Delsarte–Yudin bounds for 80 particles on the sphere S² with the long-range repulsion −r

N = 80 classical particles lie on the unit sphere in ℝ³, and r is the chord between two. The energy E sums −r over all 3160 pairs, and E₀ is its minimum.

Bounds are rounded outwards (lower ones down, upper ones up). Gaps come from the printed bounds.

With t = x·y = 1 − r²/2, a pair has f(t) = −(2 − 2t)^(1/2). The zonal polynomials of S² are P₁ = t, P₂ = (3t² − 1)/2, P₃ = (5t³ − 3t)/2, P₄ = (35t⁴ − 30t² + 3)/8, P₅ = (63t⁵ − 70t³ + 15t)/8, P₆ = (231t⁶ − 315t⁴ + 105t² − 5)/16, … By the addition theorem, each structure factor S_k = 1 + (1/40) Σ_pairs P_k(t) is a sum of squares. For h = Σ c_k P_k,
E = 3200 c₀ − 40 h(1) + Σ_pairs (f − h) + 40 Σ_(k≥1) c_k S_k,
so E₀ ≥ 3200 c₀ − 40 h(1) if h ≤ f and c₁, c₂, … ≥ 0.

Where should h touch f? The uniform moments are ⟨t^j⟩ = 0, 1/3, 0, 1/5, 0, 1/7, 0, 1/9, 0, … If S₁ to S_m vanished, a particle's 79 partners would have Σ t^j = 80⟨t^j⟩ − 1 = −1, 77/3, −1, 15, −1, 73/7, −1, 71/9, −1, … up to j = m. Rule m, the Gauss or Radau quadrature for these sums, puts w partners at each root t of a polynomial. As f's derivatives are nonnegative, its Hermite interpolant there is an h ≤ f. Each has c_k ≥ 0, and proves E₀ ≥ 40 Σ w f. The last column is the rule's own 1 + Σ w P_(m+1)(t), which no real configuration can make negative. The table skips some m, and its entries are calculated from the unrounded t and w.
m | polynomial | t (w) | f(t) | lower bound | S_(m+1)
1 | 79t + 1 | −0.013 (79) | −1.423 | −4498 | −38
2 | (t + 1)(117t − 37) | −1 (19.74), 0.316 (59.26) | −2.000, −1.169 | −4351.2 | −42
3 | 114t² + 3t − 37 | −0.583 (39.47), 0.557 (39.53) | −1.779, −0.9416 | −4298.0 | −29
4 | (t + 1)(185t² − 68t − 37) | −1 (8.77), −0.300 (40.44), 0.667 (29.8) | −2.000, −1.612, −0.8157 | −4281.3 | −31
5 | 355t³ + 15t² − 207t − 3 | −0.778 (21.9), −0.014 (35.05), 0.750 (22.05) | −1.886, −1.424, −0.7069 | −4272.31 | −24
7 | 112t⁴ + 7t³ − 93t² − 3t + 9 | −0.863 (13.68), −0.351 (25.66), 0.318 (25.69), 0.834 (13.97) | −1.931, −1.644, −1.168, −0.5771 | −4265.98 | −20
11 | 5082t⁶ + 693t⁵ − 6615t⁴ − 630t³ + 2100t² + 105t − 95 | −0.934 (6.68), −0.670 (14.06), −0.258 (18.25), 0.208 (18.29), 0.622 (14.25), 0.897 (7.49) | −1.967, −1.828, −1.586, −1.259, −0.8697, −0.4548 | −4263.329 | −14
14 | degree 8 | −1 (1.18), −0.894 (6.98), …, 0.398 (13.6), 0.701 (10.42), 0.909 (6.07) | −2.000, −1.946, …, −1.097, −0.7732, −0.4269 | −4263.0978 | −6.2
15 | degree 8 | −0.965 (3.58), −0.820 (7.93), …, 0.421 (12.75), 0.708 (9.98), 0.910 (5.97) | −1.982, −1.908, …, −1.076, −0.7640, −0.4251 | −4263.0888 | 1.1
At m = 16, the rule has a root outside (−1, 1). Rule 15 has S₁₇ = 18, S₁₈ = 0.47, S₁₉ = −7.0, S₂₀ = 1.4, S₂₁ = −1.2.

For an explicit h of degree 5, round the nodes to −0.8, −0.8, 0, 0, 0.8, 0.8 (doubled where h is tangent). Calculated unrounded and shown to 4 decimals, f's divided differences are
order 0: −1.8974, −1.8974, −1.4142, −1.4142, −0.6325, −0.6325
order 1: 0.527, 0.6039, 0.7071, 0.9772, 1.5811
order 2: 0.0961, 0.129, 0.3376, 0.7549
order 3: 0.041, 0.1304, 0.5216
order 4: 0.0559, 0.2445
order 5: 0.1179
h = −1.8974 + 0.527(t + 0.8) + 0.0961(t + 0.8)² + 0.041(t + 0.8)²t + 0.0559(t + 0.8)²t² + 0.1179(t + 0.8)²t²(t − 0.8)
= −1.4142 + 0.7071t + 0.1372t² + 0.0549t³ + 0.1502t⁴ + 0.1179t⁵
= −1.3385 + 0.7906 P₁ + 0.1773 P₂ + 0.0744 P₃ + 0.0343 P₄ + 0.015 P₅.
Here f − h = (t + 0.8)²t²(t − 0.8)² f⁽⁶⁾(ξ)/720 ≥ 0, h(1) = −0.2469 and E₀ ≥ −4274.

Rule 15 violates S₁₉ ≥ 0. Linear programs go further, with h ≤ f proved in interval arithmetic.
degree | k > 15 held at S_k ≈ 0 | nearest shells t (w) with w ≥ 0.01, uncertified | lower bound | next S_k ≤ −0.002 (k ≤ 40) | seconds
19 | 19 | 0.428 (12.39), 0.71 (9.88), 0.91 (5.96) | −4263.0877 | S₂₀ = −4.7 | 0.09
20 | 18, 19, 20 | 0.432 (12.07), 0.71 (9.82), 0.91 (5.95) | −4263.0872 | S₂₁ = −8.3 | 0.1
21 | 18, 19, 20, 21 | 0.453 (10.2), 0.713 (9.6), 0.91 (5.93) | −4263.0858 | S₂₂ = −6.2 | 0.1
22 | 18, 19, 20, 21, 22 | 0.485 (7.33), 0.715 (9.36), 0.91 (5.91) | −4263.0847 | S₂₃ = −8.4 | 0.1
40 | 18, 19, 20, 21, 22, 23, 24, 25, 26, 27, 30, 31, 35, 36, 37, 38, 39 | 0.659 (5.41), 0.742 (5.35), 0.911 (5.81) | −4263.0806 | – | 0.2

The best of 1000 numerical descents has, numerically, the point group D4d and 8 kinds of site, with t from −1 to 0.922. Its verified energy gives −4263.0806 ≤ E₀ ≤ −4263.0625. Random positions average −4213.33, so the correlation energy (the amount that the upper bound saves) is 49.73. Relative to the correlation energy, the gap is 472% at degree 1, 177% at 2, 70% at 3, 37% at 4, 19% at 5, 5.9% at 7, 0.54% at 11, 0.071% at 14, 0.053% at 15, 0.051% at 19, 0.050% at 20, 0.047% at 21, 0.045% at 22 and 0.036% at 40.

Of the remaining gap of 0.0181, Σ (f − h) supplies 41.3% (all shares are uncertified, and from unrounded values). Here the trial's pairs are assigned to the relaxed optimum's nearest shell in t, for the first 7 of 17:
r | partners, relaxed | partners, trial | share of gap
0.422 | 5.81 | 5.9 | 36.9%
0.719 | 5.35 | 5 | 3.1%
0.826 | 5.41 | 6 | 0.7%
1.065 | 9.35 | 9.1 | 0.3%
1.189 | 4.65 | 4.6 | under 0.1%
1.311 | 1.68 | 2.9 | under 0.1%
1.378 | 9.73 | 6.8 | under 0.1%
The S_k supply 58.7%, with 29.7% from those that the next table leaves out. Forbidding P_k at degree 40 adds the last column to the relative gap. A 0 means zero within the solvers' tolerance.
k | c_k | relaxed S_k | trial S_k | share of gap | loss
1 | 0.798 | 0 | 0 | 0% | 3000%
2 | 0.188 | 0 | 4.0×10⁻⁷ | under 0.1% | 383%
12 | 0.00104 | 0 | 0.038 | 8.7% | 0.41%
13 | 0.000509 | 0 | 0.047 | 5.3% | 0.20%
14 | 0.000204 | 0 | 0.055 | 2.5% | 0.068%
15 | 5.38×10⁻⁵ | 0 | 0.50 | 6.0% | 0.013%
16 | 0 | 6.5 | 8.3 | 0% | 0
17 | 0 | 7.7 | 2.8 | 0% | 0
18 | 2.18×10⁻⁵ | 0 | 1.3 | 6.5% | 0.0031%

No slack term can exceed the gap, so a ground state has every r ≥ 0.19 (by interval bounds on the last f − h; the trial's least is 0.394) and S₁ ≤ 0.0181/(40c₁) ≤ 0.00057, or |Σx| ≤ 0.22.